Which of P, Q, G, T1 and T2 are needed: the valence electrons of BeC⁻ at 2.70 Å

BeC⁻, with its nuclei 2.70 Å apart along z. We keep 7 electrons in 8 atom-centred combinations of ROHF/cc-pVDZ orbitals of the quartet, and freeze the other 4. They are 1 = s(C), 2 = s(Be), 3 = p(Be→C), 4 = p(C→Be), 5 = px(C), 6 = py(C), 7 = px(Be), 8 = py(Be).

H = Σ h_pq E_pq + ½ Σ (pq|rs)(E_pq E_rs − δ_qr E_ps), where E_pq = a_p†a_q + b_p†b_q, and a and b annihilate up and down electrons. Our bounds are for this finite model, defined by these rounded integrals, with h_pq = h_qp, (pq|rs) = (qp|rs) = (rs|pq) and all others zero. Repulsion integrals under 3 were replaced by their mean field. All energies are in millihartree.
h11 = −2646, h22 = −1354, h33 = −1358, h44 = −2270, h55 = −2219, h66 = −2219, h77 = −1242, h88 = −1242, h12 = −30, h13 = −107, h14 = −50, h23 = −205, h24 = −18, h34 = −40, h57 = −5, h68 = −5
(11|11) = 574, (11|22) = 185, (11|33) = 225, (11|44) = 540, (11|55) = 527, (11|66) = 527, (11|77) = 189, (11|88) = 189, (22|22) = 333, (22|33) = 332, (22|44) = 178, (22|55) = 175, (22|66) = 175, (22|77) = 334, (22|88) = 334, (33|33) = 369, (33|44) = 216, (33|55) = 209, (33|66) = 209, (33|77) = 327, (33|88) = 327, (44|44) = 565, (44|55) = 489, (44|66) = 489, (44|77) = 181, (44|88) = 181, (55|55) = 527, (55|66) = 474, (55|77) = 181, (55|88) = 179, (66|66) = 527, (66|77) = 179, (66|88) = 181, (77|77) = 363, (77|88) = 325, (88|88) = 363
(13|13) = 4, (14|14) = 108, (15|15) = 107, (16|16) = 107, (23|23) = 67, (27|27) = 73, (28|28) = 73, (34|34) = 6, (37|37) = 20, (38|38) = 20, (45|45) = 28, (46|46) = 28, (56|56) = 27, (78|78) = 19
(11|12) = −3, (11|13) = 9, (11|14) = 33, (11|23) = 50, (11|24) = −8, (11|34) = −7, (11|57) = −3, (11|68) = −3, (22|12) = −4, (22|13) = −13, (22|14) = 28, (22|24) = 5, (22|57) = −7, (22|68) = −7, (33|12) = −4, (33|13) = −12, (33|14) = 40, (33|23) = 23, (33|24) = 8, (33|34) = 6, (33|57) = −5, (33|68) = −5, (44|13) = 12, (44|14) = −8, (44|23) = 47, (44|24) = −9, (44|34) = −11, (44|57) = −3, (44|68) = −3, (55|13) = 10, (55|14) = 6, (55|23) = 44, (55|24) = −7, (55|34) = −7, (55|57) = −3, (55|68) = −3, (66|13) = 10, (66|14) = 6, (66|23) = 44, (66|24) = −7, (66|34) = −7, (66|57) = −3, (66|68) = −3, (77|12) = −6, (77|13) = −13, (77|14) = 28, (77|23) = 12, (77|24) = 3, (77|57) = −8, (77|68) = −7, (88|12) = −6, (88|13) = −13, (88|14) = 28, (88|23) = 12, (88|24) = 3, (88|57) = −7, (88|68) = −8
(12|14) = −4, (12|23) = −5, (13|14) = −4, (13|23) = 5, (13|34) = 3, (14|23) = 13, (14|24) = 5, (14|34) = 11, (15|27) = 9, (15|35) = 6, (15|37) = 6, (15|45) = −6, (15|47) = 3, (16|28) = 9, (16|36) = 6, (16|38) = 6, (16|46) = −6, (16|48) = 3, (17|27) = −3, (18|28) = −3, (23|34) = 10, (23|57) = 4, (23|68) = 4, (27|35) = 5, (27|37) = 7, (28|36) = 5, (28|38) = 7

We want the energy E of the lowest quartet to within 20. In which order should the standard conditions be added, and which make others redundant? The variational 2-RDM (two-electron reduced density matrix) lower bound, or bootstrap, is a semidefinite program. Its unknowns are the one- and two-body moments (expectation values), and it minimizes ⟨H⟩ under conditions that the true state meets. The moments that it finds, the minimizer, need not be those of any state. They can be taken real, and averaged over spin rotations and the changes of orbitals' signs that leave H unchanged. For an open shell, averaging over rotations makes the program smaller but the bound weaker. They obey the sum rules ⟨N⟩ = 7, ⟨E_pq N⟩ = 7⟨E_pq⟩ and ⟨S²⟩ = 15/4. The usual conditions are ⟨O†O⟩ ≥ 0 for every O that removes two electrons (the P condition), adds two (Q) or moves one (G), and each splits into a singlet and a triplet block by the spin of O. We start with Q alone. We leave aside doublet T2, which is by far the largest block. At each step we try several further conditions, and keep the cheapest that meets the target, or else the cheapest that gains at least nine tenths as much as the best.

For orbital 1, say, α1 = a1†a1, β1 = b1†b1, α1′ = 1 − α1, n1 = E11, m1 = 2 − n1, q1 = n1 − 1, S1 is its spin, and z1, s1 and d1 project on zero, single and double occupation. A configuration lists the number of electrons in each orbital. The upper bound comes from a truncated configuration-interaction (CI) trial state, here multireference CISD (up to two electrons moved from 22011100, 22101100 or 12111100), at −7922.946. Its main configurations, with their weights rounded down, are 22011100 57.5%, 22101100 14.4%, 12111100 10.2%, 21111100 3.1%, 22010110 2.3%, 22011001 2.3%. We build several such states with the help of full CI, which is affordable here, and pick one with a small error. Full CI also guides the search, by showing how much is left to gain. Numbers are computed in floating point unless they are called proved. Proved bounds are rounded outwards. Unproved energies and gains can be off by 1 in their last digit, as we round them so that they add up. Working uses the printed numbers, an expectation value given without working uses the unrounded moments, and a 0 may be a small number rounded.

Step 1. Q alone gives −11285.988, which leaves a gap of 3363.042. We show a few of the moments, rounded, in units of 10⁻³. We mostly pick ones that differ a lot from the trial state's, or that a test below depends on.
moment | meaning | trial state | minimizer
n3 | electrons in p(Be→C) | 335 | −111
q4 | excess electrons in p(C→Be) | −143 | −3271
n3q4 | electrons in p(Be→C) times excess electrons in p(C→Be) | −157 | 7806
S3·S4 | spin correlation of p(Be→C) and p(C→Be) | 17 | 4115
S4·S7 | spin correlation of p(C→Be) and px(Be) | 6 | −3883
E32 | an electron from s(Be) to p(Be→C) | −147 | 1433
E41E32 | electrons from s(C) to p(C→Be) and from s(Be) to p(Be→C) | −54 | −4298
Against the trial state, the minimizer changes the terms of H that move no electrons by −2926.06. Among the others, it saves most on moving an electron from s(Be) to p(Be→C) (−438.04).

To find the numbered tests, we scan thousands of simple inequalities at the minimizer, and pick a few that it breaks, favouring short ones with a large estimated gain.

(1) This tests a diagonal element of G on p(Be→C) and p(C→Be), with u = a3†a4.
⟨u†u⟩ = ⟨α3′α4⟩ = ⟨½ − ¼ n3 + ½ q4 − ¼ n3q4 − ⅓ S3·S4⟩ = 500 − ¼(−111) + ½(−3271) − ¼(7806) − ⅓(4115) ≈ −4431, which is impossible. The trial state gives 379.

(2) W = S3·S5 − 3 S3·S4 vanishes unless p(Be→C) has an unpaired electron. If only orbital 5 has one too, W ≥ −¾, and if only 4 has, W ≥ −¾. If both have, W is −½ in the quartet and ½ ± ½√13 in the doublets. So, rounding down, W ≥ −(11/8) s3.
⟨(11/8) s3 + S3·S5 − 3 S3·S4⟩ = (11/8)(2111) + 0 − 3(4115) ≈ −9442, which is impossible. The trial state gives 410.

Erdahl's T1 condition is ⟨O†O + OO†⟩ ≥ 0 for any sum O of products of three annihilators. The three-body terms cancel. T2 is like T1, but for products of a creator followed by two annihilators. Doublet or quartet limits O to that spin.
A condition's cost is its number of Lagrange multipliers: one for an equation or inequality, and r(r + 1)/2 for each spin block with r rows, which makes 6304 for P, Q and G. Its least eigenvalue is that of its matrix at the current minimizer, in the moments' units, with a row for each distinct product of operators. Its gain is the rise in the bound when we add it and solve again.
condition | cost | least eigenvalue | gain
singlet P | 666 | −3424 | 1054.701
triplet P | 406 | −1546 | 1123.667
singlet G | 2080 | −11142 | 3263.683
triplet G | 2080 | −4020 | 993.912
doublet T1 | 14196 | −3450 | 2696.073
quartet T1 | 1596 | −1879 | 1816.238
quartet T2 | 25200 | −4597 | 2394.222
We keep singlet G, and the gap falls to 99.359.

Step 2.
moment | meaning | trial state | minimizer
z2 | s(Be) empty | 63 | 409
m2n7 | holes in s(Be) times electrons in px(Be) | 118 | 494
m2n8 | holes in s(Be) times electrons in py(Be) | 118 | 494
S3·S4 | spin correlation of p(Be→C) and p(C→Be) | 17 | −228
E32² | a pair from s(Be) to p(Be→C) | −111 | −710

(3) This tests a diagonal element of T1 on s(Be) and py(Be), with u = a2a8b8, writing (u,v) for ⟨u†v + vu†⟩.
(u,u) = ⟨α2α8β8 + α2′α8′β8′⟩ = ⟨½ m2 + d8 − ½ m2n8⟩ = ½(363) + (−50) − ½(494) = −115.5, which is impossible. The trial state gives 58.

(4) An odd number of electrons in s(Be) and p(Be→C) leaves a net spin. With Y = m2 − n3 − 2 n7 + 1 and T = S2 + S3, Y + 2Tz is odd, so its square is at least 1, and averaging over rotations gives 3Y² + 4T² ≥ 3.
⟨Y²⟩ = ⟨1 + 3 m2 − n3 + 2 z2 + 2 d3 + 8 d7 − 2 m2n3 − 4 m2n7 + 4 n3n7⟩ = 1000 + 3(363) − 84 + 2(409) + 2(94) + 8(−50) − 2(374) − 4(494) + 4(130) = 407
⟨T²⟩ = ⟨¾ s2 + ¾ s3 + 2 S2·S3⟩ = ¾(−456) + ¾(−104) + 2(−68) = −556
⟨3Y² + 4T² − 3⟩ = 3(407) + 4(−556) − 3000 = −4003, which is impossible. The trial state gives 967.

condition | cost | least eigenvalue | gain
singlet P | 666 | −248 | 48.467
triplet P | 406 | −198 | 10.847
triplet G | 2080 | −383 | 43.641
doublet T1 | 14196 | −246 | 67.150
quartet T1 | 1596 | −209 | 16.036
quartet T2 | 25200 | −487 | 48.174
We keep doublet T1, and the gap falls to 32.209.

Step 3.
moment | meaning | trial state | minimizer
n7 | electrons in px(Be) | 89 | 200
n8 | electrons in py(Be) | 89 | 200
z1 | s(C) empty | 4 | 27
S1·S3 | spin correlation of s(C) and p(Be→C) | −82 | −109
E32² | a pair from s(Be) to p(Be→C) | −111 | −258

(5) X = β1′ + α3 − α1′ takes integer values, so X(X − 1) ≥ 0.
⟨½X(X − 1)⟩ = ⟨α1′ − α1′β1′ − α1′α3 + β1′α3⟩ = 77 − 27 − 64 + (−8) = −22, which is impossible. The trial state gives 8.8.

(6) This tests the amplitude for moving an electron from s(C) to p(Be→C) with the G operators u = b1†a3 and v = b3†a3.
⟨u†u⟩ = ⟨β1′α3⟩ = ⟨¼ m1n3 + ⅓ S1·S3⟩ = ¼(113) + ⅓(−109) ≈ −8.1, which is already impossible
⟨v†v⟩ = ⟨α3β3′⟩ = ⟨½ n3 − d3⟩ = ½(345) − 24 = 148.5
⟨u†v⟩ = ⟨−b3†b1α3⟩ = ⟨−½ E31n3⟩ = −½(42) = −21
For O = 6u + v, ⟨O†O⟩ = 36(−8.1) + 148.5 + 12(−21) ≈ −395, which is impossible. The trial state gives 101.

condition | cost | least eigenvalue | gain
singlet P | 666 | −14 | 1.297
triplet P | 406 | −12 | 0.690
triplet G | 2080 | −30 | 6.608
quartet T1 | 1596 | −14 | 0.898
quartet T2 | 25200 | −48 | 7.726
The last addition has cut the gain of singlet P from 48.467 to 1.297. We keep quartet T2, and the gap falls to 24.483.

Step 4.
moment | meaning | trial state | minimizer
n7 | electrons in px(Be) | 89 | 172
n8 | electrons in py(Be) | 89 | 172
n7n8 | electrons in px(Be) times electrons in py(Be) | 0 | 16
S7·S8 | spin correlation of px(Be) and py(Be) | 0 | 12
E32² | a pair from s(Be) to p(Be→C) | −111 | −197
Against the trial state, the minimizer changes the terms of H that move no electrons by +6.06. Among the others, it saves most on moving a pair from s(Be) to p(Be→C) (−5.78), then an electron from px(C) to px(Be) (−5.04), then an electron from py(C) to py(Be) (−5.04).

(7) This tests the spins and occupations of px(Be) and py(Be) with the P operators u = a7b8 and v = b7a8.
⟨u†u⟩ = ⟨α7β8⟩ = ⟨¼ n7n8 − ⅓ S7·S8⟩ = ¼(16) − ⅓(12) = 0
⟨v†v⟩ = ⟨β7α8⟩ = ⟨¼ n7n8 − ⅓ S7·S8⟩ = ¼(16) − ⅓(12) = 0
⟨u†v⟩ = ⟨−a7†b8†b7a8⟩ = ⟨⅔ S7·S8⟩ = ⅔(12) = 8
For O = u − v, ⟨O†O⟩ = 0 + 0 − 2(8) = −16, which is impossible. The trial state gives 0.

condition | cost | least eigenvalue | gain
singlet P | 666 | −14 | 2.042
triplet P | 406 | 0.23 | 0.000
triplet G | 2080 | −6.5 | 0.676
quartet T1 | 1596 | 5.1 | 0.000
The last addition has raised the gain of singlet P from 1.297 to 2.042. We keep singlet P, and the gap falls to 22.441.

In one more step we solve with 3 conditions, but the one that we would keep narrows the gap by under 1%. We stop without it.

The bound falls short of the target.

T2′ extends T2 by letting each of its two squares add its own single annihilators, on any of the same orbitals, to O.
We are left with singlet Q, triplet Q, singlet G, doublet T1, quartet T2 and singlet P, which cost 43214 and leave 22.441. For comparison, P, Q and G leave 33.942, and all nine blocks leave 22.302. Adding all of T2′ to those, at a cost of 164856, would leave 7.297.

For the member of the multiplet with Sz = S, which S₊ annihilates, instead of the average over rotations, P, Q and G alone would cost 18200 and leave an energy gap of 12.368.

For the conditions that we kept, the Lagrange multipliers write H as a constant plus terms with nonnegative expectation values (a sum-of-squares certificate, too long to print). Rounding them and the trial state, checking in exact arithmetic and rounding the result outwards proves −7945.388 ≤ E ≤ −7922.946.
Evaluating the certificate in the trial state shows where the remaining gap is, rounded so as to add up: 1.413 in singlet Q, 11.711 in singlet G, 5.552 in doublet T1, 2.652 in quartet T2 and 1.113 in singlet P. The other condition has under 0.001. Full CI gives −7925.836, so 2.890 of the gap is the trial state's own error.